Electrons at fillings 2/11, 3/10 and 3/7 of the n = 1 Landau level, with softened Coulomb repulsion

Spin-polarized electrons on the infinite plane are confined to the n = 1 Landau level, with ν particles per flux quantum. Lengths are in magnetic lengths ℓ, and energies in e²/ℓ. The Coulomb law is softened over a length 0.4. The pair potential is v(r) = 1/√(r² + 0.16), with transform v̂(k) = 2π exp(−0.4k)/k. The level's form factor is F = 1 − (1/2)x, with x = k². We bound ε, the least interaction energy per particle less the uniform mean field, in this projected model.

Bounds are rounded outwards: lower ones and their terms down, and upper ones (the trial states' energies) up. Gaps and percentages come from the printed numbers.

The guiding centres Rⱼ have a structure factor s = ⟨|Σⱼ exp(ik·Rⱼ)|²⟩/N ≥ 0, averaged over angles and without the mean density's peak. Write x = k² and [f] = ∫s f exp(−x/2) dx. A particle has on average aₘ = 2ν − 2(−1)ᵐ + [Lₘ] ≥ 0 partners of relative angular momentum m, with Laguerre's Lₘ(x). The statistics make aₘ = 0 for even m. With U = (1 − (1/2)x)² v̂/(4π), ε = ε₀ + [U]/2, where ε₀ = −½∫U exp(−x/2) dx = −0.333296, rounded down. Since s ≥ 0, any W ≤ U has [W] ≤ [U]. A certificate is a W whose moment the constraints bound from below. Interval arithmetic proves each inequality for all x > 0.

Those are the pair constraints. For three-fermion operators O, ⟨O†O + OO†⟩ ≥ 0 gives matrix conditions on the same unknowns. T2 is for a pair with odd m and a hole with angular momentum j about it, up to some m + j. Its diagonal is aₘ/4 + [ψ] ≥ 1, where ψ = 2(i!/(i + l)!) xˡ Lᵢ⁽ˡ⁾(x)² exp(−x/2), i = min(m, j) and l = |m − j|. T1 is for three particles, up to some total angular momentum, and starts with 3a₁ + a₃ ≥ 16 − 16/(3ν).

ν = 2/11.
W = 0.1407L₀ + 0.066L₁ + 0.0762L₂ + 0.0329L₃ + 0.0118L₄ + 0.0036L₅ = 0.3312 − 0.3823x + 0.2817x²/2 − 0.1161x³/6 + 0.0298x⁴/24 − 0.0036x⁵/120 ≤ U

x | 0.5 | 1 | 1.4 | 2 | 4 | 5.4 | 7 | 10
U | 0.2998 | 0.0838 | 0.0237 | 0 | 0.1123 | 0.2455 | 0.4099 | 0.7141
W | 0.1729 | 0.0716 | 0.0236 | −0.0059 | 0.1043 | 0.2451 | 0.3967 | 0.6599

So [W] = 0.2524 − 0.6624ν + 0.066a₁ + 0.0329a₃ + 0.0036a₅, and ε ≥ −0.33330 + 0.06598 = −0.26732.

ν = 3/10. Use T2 for m = 1 and j = 2, with ψ = x(2 − x)² exp(−x/2). The optimum with pair constraints alone violates it, with a₁/4 + [ψ] = 0.909.
W = 0.0329L₀ + 0.00625L₁ + 0.0257L₂ + 0.0038L₃ + 0.025ψ = 0.06865 − 0.06905x + 0.0371x²/2 − 0.0038x³/6 + 0.025ψ ≤ U

x | 0.5 | 1 | 1.9 | 4 | 7 | 11.9 | 15
U | 0.2998 | 0.0838 | 0.0005 | 0.1123 | 0.4099 | 0.8936 | 1.159
W | 0.0606 | 0.0327 | 0.0003 | 0.1029 | 0.4091 | 0.8825 | 1.104

So [W] = 0.1221 − 0.1373ν + 0.0038a₃ + 0.025(a₁/4 + [ψ] − 1), and ε ≥ −0.33330 + 0.04045 = −0.29285.

ν = 3/7. Use T2 for m = 1 and j = 2, with ψ = x(2 − x)² exp(−x/2). The optimum with pair constraints alone violates it, with a₁/4 + [ψ] = 0.695.
W = 0.0393L₀ + 0.012625L₁ + 0.0266L₂ + 0.0037L₃ + 0.0289ψ = 0.082225 − 0.076925x + 0.0377x²/2 − 0.0037x³/6 + 0.0289ψ ≤ U

x | 0.5 | 1 | 1.8 | 4 | 6.9 | 12.9
U | 0.2998 | 0.0838 | 0.0022 | 0.1123 | 0.3995 | 0.9830
W | 0.0737 | 0.0411 | 0.0021 | 0.0992 | 0.3983 | 0.9729

So [W] ≥ 0.06397 + 0.0019a₃ + 0.0289(a₁/4 + [ψ] − 1) + 0.0018(3a₁ + a₃ − 32/9), and ε ≥ −0.33330 + 0.03198 = −0.30132.

Upper bounds come from Hartree–Fock states. Uniform occupation gives νε₀, and each density wave adds its direct energy less its exchange.

State | ν = 2/11 | ν = 3/10 | ν = 3/7
uniform occupation | −0.0605 | −0.0999 | −0.1428
stripes | −0.2141 (period 5.6) | −0.2454 (period 5.1) | −0.2663 (period 5.1)
triangular Wigner crystal | −0.2483 | −0.2628 | −0.2679
triangular crystal of 2-particle bubbles | −0.1939 | −0.2518 | −0.2738
triangular crystal of 3-particle bubbles | – | −0.2160 | −0.2625

Optimized lower bounds follow, first from the pair constraints up to a given m, and last with one group of them left out.

Constraints | ν = 2/11 | ν = 3/10 | ν = 3/7 | Time
s ≥ 0 alone | −0.3333 | −0.3333 | −0.3333 | –
m ≤ 1 | −0.3333 | −0.3333 | −0.3333 | 0.03 s
m ≤ 3 | −0.2802 | −0.2952 | −0.3053 | 0.04 s
m ≤ 5 | −0.2672 | −0.2942 | −0.3052 | 0.06 s
m ≤ 7 | −0.2643 | −0.2934 | −0.3049 | 0.06 s
m ≤ 11 | −0.2640 | −0.2931 | −0.3047 | 0.07 s
m ≤ 15 | −0.2639 | −0.2929 | −0.3047 | 0.1 s
m ≤ 19 | −0.2638 | −0.2928 | −0.3047 | 0.1 s
pairs and T1 to 15 | −0.2638 | −0.2928 | −0.3004 | 0.2 s
pairs and T2 to 4 | −0.2638 | −0.2922 | −0.3010 | 0.1 s
pairs and T2 to 10 | −0.2636 | −0.2869 | −0.2956 | 0.3 s
pairs and T1 to 15 and T2 to 16 | −0.2631 | −0.2837 | −0.2930 | 1.2 s
m ≤ 19 without the statistics' zeros | −0.2639 | −0.2934 | −0.3049 | –
m ≤ 19 without aₘ ≥ 0 | −0.2960 | −0.3014 | −0.3073 | –

With gaps relative to the best trial state's gain over uniform occupation:
At ν = 2/11, −0.2631 ≤ ε ≤ −0.2483 (7.9%); T1 and T2 close 4.5% of the gap that pairs leave.
At ν = 3/10, −0.2837 ≤ ε ≤ −0.2628 (13%); T1 and T2 close 30% of the gap that pairs leave.
At ν = 3/7, −0.2930 ≤ ε ≤ −0.2738 (15%); T1 and T2 close 38% of the gap that pairs leave.

The first amplitudes at the relaxations' optima are uncertified, and 0 means under 0.0005.

m | 1 | 3 | 5 | 7
pseudopotential Vₘ | 0.401 | 0.305 | 0.230 | 0.193
ν = 2/11: aₘ with pair constraints | 0 | 0 | 0 | 0
with T1 and T2 | 0 | 0 | 0 | 0.58
in the best trial state | 0.01 | 0.09 | 0.46 | 1.09
ν = 3/10: aₘ with pair constraints | 0 | 0 | 3.73 | 2.56
with T1 and T2 | 0.35 | 0 | 2.70 | 1.31
in the best trial state | 0.17 | 1.04 | 1.92 | 1.68
ν = 3/7: aₘ with pair constraints | 0.88 | 0 | 5.15 | 1.78
with T1 and T2 | 1.11 | 0.54 | 2.99 | 1.86
in the best trial state | 1.21 | 1.09 | 1.87 | 2.22